The second electron miniband of a GaAs/AlGaAs superlattice with four layers in 16.5 nm

At zero in-plane momentum, an electron's envelope u(z) has H = −(d/dz) p (d/dz) + V, with p = (38.1/m) meV nm² for a relative mass m. These model layers repeat without end:

layer | material | d (nm) | V (meV) | m
1 | Al0.4Ga0.6As | 2 | 330 | 0.1
2 | GaAs | 8 | 0 | 0.067
3 | Al0.4Ga0.6As | 1.5 | 330 | 0.1
4 | GaAs | 5 | 0 | 0.067

Enclose miniband 2 for all Bloch vectors, in meV.

All bounds are rounded outwards (lower ones down, upper ones up). Widths, gaps and percentages come from the printed bounds.

A free (Neumann) cut lets u jump, so it can only lower the levels. A hard (Dirichlet) one forces u = 0, and can only raise them. Neither leaves any dependence on the Bloch vector. Cutting all four interfaces leaves boxes with levels V + p(jπ/d)², from j = 0 if free and j = 1 if hard. Here p ≈ 381.0, 568.66, 381.0, 568.66 and pπ²/d² ≈ 940.1, 87.69, 1671, 224.5. Rounded outwards, the free levels start 0, 0, 87 and the hard ones 88, 225, 351.

Cutting through the middles of layers 1 and 3 leaves two wells.

between layers | lowest free levels ≥ | lowest hard levels ≤
1 and 3 | 34.7, 146.3 | 54.9, 221.5
3 and 1 | 60.7, 265.6 | 111.3, 456.4

Sorted, these put miniband 2 in [60.7, 111.3] and miniband 3 above 146.3, which proves a gap between them.

Each level is certified by a count. A layer's solution with end values u and w gives ⟨H − E⟩ = a(u² + w²) − 2buw, where q = √(|E − V|/p), a = pq cot qd and b = pq/sin qd (hyperbolic if E < V). Adding these forms gives an exact Schur complement, a cyclic matrix in which neighbouring interfaces couple by −b (the last by +b if u is antiperiodic). So the levels below E number Σ ⌊qd/π⌋, over layers with E > V, plus that matrix's negative pivots (Wittrick–Williams).

By Floquet theory the bottom of miniband 2 is the second antiperiodic level. At E = 78, with p and q unrounded in the later columns:

layer | E − V | q | qd | a | b
1 | −252 | 0.8133 | 1.627 | 334.78 | 126.74
2 | 78 | 0.3704 | 2.963 | −1165.81 | 1184.68
3 | −252 | 0.8133 | 1.220 | 369.04 | 200.45
4 | 78 | 0.3704 | 1.852 | −60.79 | 219.20

From the interface before layer 1, the diagonal is 273.99, −831.03, −796.77, 308.25 and the corner entry 219.20. These rounded entries have pivots 274, −890, 781, 0.30, of the same signs as the exact ones, so the count is 0 + 1 = 1 and the bottom is above 78.

The top of miniband 2 is the second periodic level. At E = 89:

layer | E − V | q | qd | a | b
1 | −241 | 0.7953 | 1.591 | 329.28 | 128.86
2 | 89 | 0.3956 | 3.165 | 9650.74 | −9653.36
3 | −241 | 0.7953 | 1.193 | 364.42 | 202.44
4 | 89 | 0.3956 | 1.978 | −97.05 | 245.01

From the interface before layer 1, the diagonal is 232.23, 9980.02, 10015.16, 267.37 and the corner entry −245.01. These rounded entries have pivots 232, 9909, 610, −1.0, of the same signs as the exact ones, so the count is 1 + 1 = 2 and the top is below 89.

Bisecting on the same count gives the levels for each choice of cut:

cut at | bottom ≥ | top ≤ | excess over the last row's width | time
every interface | 0 | 225 | 1960% | –
every barrier | 60.7 | 111.3 | 363% | 0.1 s
middle of layer 1 only | 73.5 | 93.5 | 83% | 33 ms on average
middle of layer 2 only | 44 | 170 | 1054% | –
middle of layer 3 only | 68.6 | 98.2 | 171% | –
middle of layer 4 only | 78.0 | 169.4 | 737% | –
no cut | 78.02 | 88.94 | – | 24 ms

The free cut in layer 3 loses about 9.4 at the bottom. Adding γu² just after it and subtracting γu² just before it changes nothing in the uncut crystal, but makes the bound 75.28 at γ = 110, 78.02 at γ = 230 and 63.60 at γ = 450 meV nm. These γ are chosen from the uncut crystal's edge state, as about half, once and twice its p(du/dz)/u ≈ 227 there.

With no cut, the bottom is also at most 78.03 and the top at least 88.93, so the width lies in [10.90, 10.92]. Miniband 1 ends in [43.77, 43.78], so the gap below lies in [34.24, 34.26]. Miniband 3 starts in [169.87, 169.88], so the gap above lies in [80.93, 80.95].